Is there a gap in a qutrit chain with the move 00 ↔ 01 ↔ 21?

Each site of an infinite chain has the states |0⟩, |1⟩, |2⟩, and H = Σhᵢ, where hᵢ acts on 2 consecutive sites as P₁, the projector on
P₁: |00⟩ − 3|01⟩ + |21⟩
Bound Δ, the infimum of the positive spectrum over all finite defects and domain walls between zero-energy states.

All bounds are rounded outwards (lower ones down, upper ones up). The percentage width comes from the printed bounds, as does the percentage after “at least”, which is rounded down.

Up to period 3, the repeating patterns on which no term acts are 1, 2, 02 and 022.

Upper bounds. H maps a finite defect in such patterns only to other shapes and positions of it, and any positive level among these is at least Δ. A search of hundreds of defects for low levels gave these examples:
- …222 1 222…, …222 00 222… and …222 01 222… form a closed class, which stays in place. On it 11H = [[1,1,−3], [1,1,−3], [−3,−3,9]]. Here there are 2 zero modes, and the next level is 1.
- …222 1000 222… belongs to a closed class of 41 shapes, which stays in place. Here there are 16 zero modes, and the next level is at most 0.5580.
- …111 000002 111… reaches more than 1000 shapes. Keeping 3, 10, 40, 200, 1000 of them, always adding the narrowest neighbour (widths up to 6, 6, 6, 7, 9), and minimizing ⟨H²⟩/⟨H⟩, which ignores zero modes, gives Δ ≤ 1.19, 1.03, 0.538, 0.507, 0.494.

On 3 sites, h₁+h₂ splits the strings on which it acts into connected classes:
000 001 010 011 021 210 211: [[2,−3,−3,0,1,1,0], [−3,10,0,−3,−3,0,1], [−3,0,9,0,0,−3,0], [0,−3,0,9,0,0,−3], [1,−3,0,0,1,0,0], [1,0,−3,0,0,1,0], [0,1,0,−3,0,0,1]]/11, characteristic polynomial x⁴(x − 1)(121x² − 242x + 111), eigenvalues 0 (×4), (11 − √10)/11, 1, (11 + √10)/11
002 012 212 (and 2 more with this spectrum): [[1,−3,1], [−3,9,−3], [1,−3,1]]/11, eigenvalues 0 (×2), 1

A short certificate, checked exactly, is M = {h₁,h₂} + 0.3h₁ + 0.28h₂ ≥ 0, with h² = h. The anticommutators have total weight 1 at distance 1, as in H², and farther terms commute and have products ≥ 0. So the translates of M add up to at most H² − 0.42H, and Δ ≥ 0.42.

Lower bounds. Let εₘ be the least nonzero level of m consecutive terms with open ends. Terms more than 1 apart commute, so their products are ≥ 0, and ‖h‖ ≤ 1. Squaring the block and adding its translates, as Knabe did, then gives Δ ≥ (mεₘ − 1)/(m − 1). Gosset and Mozgunov's weights j(m + 1 − j) on the terms give (25/18)(ε₃ − 3/10) at m = 3. More flexibly, a semidefinite program makes Σᵢⱼhᵢhⱼ/(m − |i − j|) − γΣhᵢ/m + Y⊗1 − 1⊗Y ≥ 0 on the block, where Y acts on the excited states of m − 1 terms, within each class of strings that they connect. Over all translates Y cancels and only distant products are missing, so H² ≥ γH and Δ ≥ γ.
m | largest matrix | εₘ ≥ | in the class of | Knabe | Gosset–Mozgunov | unknowns in Y | γ | seconds
2 | 7 | 0.7125 | 000 | 17/40 | 17/40 | 1 | 0.425 | 0.02
3 | 17 | 0.6069 | 0000 | 0.410 | 0.426 | 9 | 0.464 | 0.05
4 | 41 | 0.5579 | 00000 | 0.410 | 0.426 | 71 | 0.466 | 0.2
5 | 99 | 0.5310 | 000000 | 0.413 | 0.424 | 541 | 0.466 | 0.7
6 | 239 | 0.5145 | 0000000 | 0.4174 | 0.422 | – | not run | 0.1

What mattered at m = 5. Each version of that inequality is limited by a worst block state (uncertified), whose products at distance 0, 1, … add up to about the best γ, in units of its energy. With Y = 0 it has 9, 25, 32, 25, 9% of its energy on successive terms, whereas Y forces equal shares.
version | products by distance | γ
Y = 0 | 1.000, −0.591, 0.006, 0.0002, ≈0 | 0.415
no products beyond distance 1 | 1.000, −0.556 | 0.444
full | 1.000, −0.540, 0.006, 0.0004, ≈0 | 0.466

So 0.466 ≤ Δ ≤ 0.494, a width of 5.7% of the upper bound. The level ε₆ exceeds Δ by at least 4.1%.